Lowest energy at 3/2 flux quanta per cell in an oblique lattice with plane group p1

A spinless charge in the infinite plane has H = (−i∇ − A)² + V, with

V = −0.05 C₁ + 0.05 C₂ + 0.05 C₃
C₁ = cos x
C₂ = cos y
C₃ = sin(x + y)

The coordinates are the phases bᵢ·r of the cell's reciprocal basis, so ∇² = ∂x² + 0.5∂x∂y + 1.25∂y², with energies in units of ħ²b₁²/2m. Reciprocal vectors G = (h, j) have integer entries, and |G|² = h² + 0.5hj + 1.25j². Lengths are in units of 1/b₁. The field B = curl A is uniform, and B times the cell's area is 2π × 3/2. Bound the bottom E₀ of the spectrum.

Bounds are rounded outwards (lower ones down, upper ones up) unless marked ≈, and the factors exp(−X/2) and √(1 − exp(−X)) below are rounded up. Percentages come from the printed numbers.

The cell's area is 4π²/√1.1875, so B ≈ 0.26015262, and without V the Landau levels are (2n + 1)B. Term by term V ≥ −(0.05×1 + 0.05×1 + 0.05×1) = −0.15, and subdividing the cell proves V ≥ v = −0.13. Hence E₀ ≥ B + v ≥ 0.1301. By the diamagnetic inequality, E₀ is also at least its value with no field, which plane waves put above −0.0028. To mix the two, let K = (−i∇ − A)² ≥ B and write H = 0.9K + (0.1K + V). The bracket is at least the bottom of −0.1∇² + V, which plane waves put above −0.0261. So E₀ ≥ 0.9B − 0.0261 ≥ 0.2080, better than either.

Let P project on the lowest Landau level. It turns a wave exp(iG·r) into exp(−X/2) times a unitary, with X = |G|²/2B. These are the waves of V and V²:

wave | G² | sum of coefficients' sizes ≤ | X | exp(−X/2) ≤
C₁ | 1 | 1 | 1.922 | 0.383
C₂ | 1.25 | 1 | 2.402 | 0.301
C₃ | 2.75 | 1 | 5.285 | 0.072
C₄ = sin x | 1 | 1 | 1.92 | 0.383
C₅ = sin y | 1.25 | 1 | 2.402 | 0.301
C₆ = cos(x − y) | 1.75 | 1 | 3.36 | 0.187
C₇ = cos(x + y) | 2.75 | 1 | 5.29 | 0.072
C₈ = cos 2x | 4 | 1 | 7.69 | 0.022
C₉ = cos 2y | 5 | 1 | 9.61 | 0.009
C₁₀ = sin(2x + y) | 6.25 | 1 | 12.0 | 0.003
C₁₁ = sin(x + 2y) | 7 | 1 | 13.5 | 0.002
C₁₂ = cos(2x + 2y) | 11 | 1 | 21.1 | 0.001

So ‖PVP‖ ≤ 0.05×0.383 + 0.05×0.301 + 0.05×0.072 = 0.0378. Each wave leaks out of the level with amplitude √(1 − exp(−X)), so the squared coupling to higher levels is at most (0.05×0.924 + 0.05×0.954 + 0.05×0.998)² ≤ 0.02068. It's also at most ‖PV²P‖, and
V² = 0.00375 + 0.0025 C₄ − 0.0025 C₅ − 0.0025 C₆ − 0.0025 C₇ + 0.00125 C₈ + 0.00125 C₉ − 0.0025 C₁₀ + 0.0025 C₁₁ − 0.00125 C₁₂
makes that at most 0.00375 + 0.0025×0.383 + 0.0025×0.301 + 0.0025×0.187 + 0.0025×0.072 + 0.00125×0.022 + 0.00125×0.009 + 0.0025×0.003 + 0.0025×0.002 + 0.00125×0.001 ≤ 0.00616. The two blocks of H are at least B − 0.0378 ≥ 0.22235 and 3B + v ≥ 0.65045. The 2×2 matrix with that diagonal and squared coupling 0.00616 gives E₀ ≥ 0.2084, the best so far. From above, the level's Gaussian state damps each wave by exp(−X). Centred at (0, 1)π, where C₁ ≈ 1.000, C₂ ≈ −1.000 and C₃ ≈ 0, it gives E₀ ≤ 0.2484.

The unitaries for (1, 0) and (0, 1) commute up to exp(±2πi × 2/3), so they reduce to 3×3 clock and shift matrices, times phases exp(iθ₁) and exp(iθ₂). Now let P keep N levels. At each θ, Ritz's method gives an upper bound. Any E < (2N + 1)B + v is a lower one if no eigenvalue falls below it on subtracting [PV²P − (PVP)²]/[(2N + 1)B + v − E] (Schur). The best state's energy is stationary in θ, so a grid of half-spacing δ misses it by at most ½Σ|V(G)|(|h| + |j|)²δ² ≈ 0.150δ², an allowance that the lower bounds include.

N | (2N + 1)B + v | E₀ ≥ | E₀ ≤ | width/(B − E₀) | allowance for θ | time
1 | 0.65 | 0.2290 | 0.2365 | 29% | 5.6×10⁻⁵ | 0.4 s
2 | 1.17 | 0.2330 | 0.2364 | 13% | 5.6×10⁻⁵ | 0.5 s
4 | 2.21 | 0.23426 | 0.23507 | 3.2% | 6.3×10⁻⁶ | 0.7 s
8 | 4.29 | 0.234460 | 0.234528 | 0.26% | 6.3×10⁻⁶ | 0.97 s
20 | 10.54 | 0.2344677 | 0.2344741 | 0.025% | 6.3×10⁻⁶ | 2.6 s

So 0.2344677 ≤ E₀ ≤ 0.2344741, and the lattice lowers the energy by between 0.0256785 and 0.0256850. The lowest level's upper bound alone finds 92% of the proved 0.0256785. At other fields:

flux quanta | B | E₀ | B − E₀
0 | 0 | [−0.0028, −0.0027] | [0.0027, 0.0028]
1 | 0.17344 | [0.1513, 0.1515] | [0.0219, 0.0222]
3/2 | 0.26015262 | [0.2344677, 0.2344741] | [0.0256785, 0.0256850]
4 | 0.69374 | [0.6415, 0.6416] | [0.0521, 0.0523]